The mixture A₄B₄ in a three-dimensional trap, with Gaussian forces

Four bosons A of mass 2 and four bosons B of mass 1 move in ℝ³, each with p²/2m + ½mx² (ħ = ω = 1). A pair at distance r has V = −0.4 exp(−r²) for AA, V = −0.2 exp(−r²) for AB and V = 0.2 exp(−r²) for BB. E is the ground-state energy.

Bounds, including those on the pairs' levels, are rounded outwards (lower ones down, upper ones up). The gap and percentages come from the printed numbers.

The total mass is 8 + 4 = 12. Post's identity makes H − 3/2 a sum of pair terms ½wp² + ½kr² + V, with k = mm′/12 and w = (m + m′)²/(12mm′). Bazley's projection certifies their levels.
pair | number | k | w | √(wk) | first order | level ≥
AA | 6 | 1/3 | 1/3 | 0.3333 | 0.5000 − 0.1414 | 0.3453
AB | 16 | 1/6 | 3/8 | 0.2500 | 0.3750 − 0.0506 | 0.3206
BB | 6 | 1/12 | 1/3 | 0.16667 | 0.2500 + 0.0385 | 0.2844
So E ≥ 1.5 + 6 × 0.3453 + 16 × 0.3206 + 6 × 0.2844 = 10.4078.

The internal kinetic energy of A₄ and B₄ can be reshared, since any normalized mix of pᵢ − P/N, pⱼ − P′/N′ and two species' relative momentum is conjugate to r, with P and P′ their total momenta. A share s from N bosons of total mass M gives like pairs w = 4s/M, and n unlike pairs √w = Σ√(s(N − 1)²/Mn) + √((M + M′)²/12MM′n). A gives 0.7 (was 2/3) to AA and 0.3 (was 1/3) to AB; B gives 0.79 (was 2/3) to AB and 0.21 (was 1/3) to BB (0.28 s to optimize).
pair | w, rounded down | √(wk) | first order | level ≥
AA | 0.7 × 1/2 ≥ 0.35000 | 0.341565 | 0.5123 − 0.1388 | 0.3606
AB | [√(0.3 × 9/128) + √(0.79 × 9/64) + √(3/128)]² ≥ 0.39896 | 0.25786 | 0.3868 − 0.0492 | 0.3340
BB | 0.21 × 1 ≥ 0.21000 | 0.13229 | 0.1984 + 0.0481 | 0.2402
Now E ≥ 1.5 + 6 × 0.3606 + 16 × 0.3340 + 6 × 0.2402 = 10.4488.

From above take exp(−½Σar²), with a = 0.41 for AA, 0.19 for AB and 0.071 for BB. A pair has ⟨r²⟩ = (3/2)R and ⟨exp(−r²)⟩ = (1 + R)^(−3/2), where R is its resistance in a network of conductances a. Modes within A have stiffness 4 × 0.41 + 4 × 0.19 = 2.4 and within B have stiffness 4 × 0.19 + 4 × 0.071 = 1.044. Energies are rounded up.
pair | R | (3/4)a(1/m + 1/m′) | (3/4)kR | ⟨V⟩ | all such pairs
AA | 2/2.4 ≈ 0.83333 | 0.30750 | 0.20834 | −0.16113 | 2.12826
AB | (3/4)/2.4 + (3/4)/1.044 + 1/3.040 ≈ 1.3598 | 0.21375 | 0.16998 | −0.05517 | 5.25696
BB | 2/1.044 ≈ 1.9157 | 0.10650 | 0.11974 | 0.04018 | 1.59852
With the centre of mass, E ≤ 10.4838.

So 10.4488 ≤ E ≤ 10.4838. The gap 0.0350 is 1.7% of the trial state's Σ|⟨V⟩| = 2.09, and resharing closed 54% of Post's. Gaussians of the unrounded widths overshoot the reshared levels by totals of 0.0097 for AA, 0.0136 for AB and 0.0116 for BB, leaving 0.0001 for the trial state's extra kinetic energy and rounding. Attraction wins, as E is below the free 12.

Changing only AB gives:
V for AB | A's share to AB | Post | reshared | upper
0.2 exp(−r²) | 0.21 | 12.030 | 12.081 | 12.118
−0.1 exp(−r²) | 0.27 | 10.857 | 10.891 | 10.916
−0.4 exp(−r²) | 0.35 | 9.417 | 9.504 | 9.571